Three proposed lower bounds for three attracting masses, 3, 3 and 5

In the 3D continuum (ħ = 1), three particles with masses 3, 3 and 5 have
H = p₁²/6 + p₂²/6 + p₃²/10 − 2/r₁₂ − 3/r₁₃ − 5/r₂₃.
E is the bottom of the spectrum at zero total momentum, with no exchange symmetry imposed.
Test these claims.
(a) With reduced masses 3/2, 15/8 and 15/8, no pair can lie below its own ground state, so E ≥ −3 − 135/16 − 375/16.
(b) The local energy of exp(−3r₁₂/2 − 45r₁₃/16 − 75r₂₃/16) is at least its value for a large triangle, where the 1/r terms vanish and no cosine exceeds 1: E ≥ (−3 − 135/16 − 375/16 − 45/8 − 75/8 − 675/64)/4.
(c) Pair 23 has at least −375/16, and particle 1, with reduced mass 24/11, is bound best when the pair is one point, so E ≥ −375/16 − (24/11)·5²/2.

Final and intermediate bounds are rounded outwards (lower ones down, upper ones up), with their coefficients rounded in the safe direction. Gaps come from the printed bounds.

1. A trial state. Any state's mean energy bounds E from above. Put r₁₂ = x + y, r₁₃ = x + z, r₂₃ = y + z, with volume r₁₂r₁₃r₂₃ dx dy dz. For the weight exp(−αx − βy − γz), let Π = αβγ. In units of 1/Π³, the overlap (the integral of 1) is 2(α + β + γ)(αβ + αγ + βγ) − 4Π, and the integral of 1/r₁₂ is 2α²β² + (α + β + γ)Π. By parts, ψ = e^(−F) has ⟨p²⟩ = ⟨∇²F⟩/2. Take ψ = exp(−r₁₂/2 − r₁₃ − 3r₂₃/2).
ψ² has (α, β, γ) = (3, 4, 5), Π = 60 and overlap 2·12·47 − 4·60 = 888. 1/r₁₂ gives 2·12² + 720 = 1008, 1/r₁₃ gives 2·15² + 720 = 1170 and 1/r₂₃ gives 2·20² + 720 = 1520.
Then p₁² gives (1/2)·1008 + 1170 = 1674, p₂² gives (1/2)·1008 + (3/2)·1520 = 2784 and p₃² gives 1170 + (3/2)·1520 = 3450. The kinetic energy is (1/6)·1674 + (1/6)·2784 + 0.1·3450 = 1088 and the net attraction is 2·1008 + 3·1170 + 5·1520 = 13126.
Multiplying the exponents by λ gives ⟨H⟩ ≤ 1.2253λ² − 14.781λ. At λ ≈ 6.032, E ≤ −14.781²/(4·1.2253) ≤ −44.57.

2. A bound that holds. Each of these momenta is conjugate to its pair's separation, and is squared using p₁ + p₂ + p₃ = 0:
k₁₂ = 2p₁/3 − p₂/3, k₁₂² = 2p₁²/3 + p₂²/3 − 2p₃²/9
k₁₃ = 0.8p₁ − p₃/5, k₁₃² = 0.8p₁² − 0.16p₂² + p₃²/5
k₂₃ = 5p₂/8 − 3p₃/8, k₂₃² = −15p₁²/64 + 5p₂²/8 + 3p₃²/8
The kinetic energy is at least 0.123k₁₂² + 0.177k₁₃² + 0.245k₂₃², term by term:
p₁²: (2/3)·0.123 + 0.8·0.177 − (15/64)·0.245 ≤ 1/6
p₂²: (1/3)·0.123 − 0.16·0.177 + (5/8)·0.245 ≤ 1/6
p₃²: −(2/9)·0.123 + 0.2·0.177 + (3/8)·0.245 ≤ 0.1
As ak² − g/r ≥ −g²/(4a), E ≥ −(4/0.123 + 9/0.177 + 25/0.245)/4 ≥ −46.36.

3. The claims.
(a) comes to −34.88 (rounded down), and is false: the trial state lies at least 9.69 below it. At zero total momentum the pairs' kinetic energies add up to the total only with the weights (mᵢ + mⱼ)/11, which are 6/11, 8/11 and 8/11.
(b) comes to −15.11 (rounded down), and is false: the trial state lies at least 29.46 below it. Those exponents are half the cusp values, so −1/r₁₂ − 3/(2r₁₃) − 5/(2r₂₃) is left over and the local energy has no lower bound.
(c) comes to −50.72 (rounded down), and is sound. In Jacobi coordinates the kinetic energy has no cross term, and at fixed r₂₃ the outer part can be shared as 2 : 3 between two atoms.

Result: −46.36 ≤ E ≤ −44.57. Relative to the trial state's total binding, 44.57, the gaps are 4.0% (shared kinetic energy) and 13.8% (claim (c)).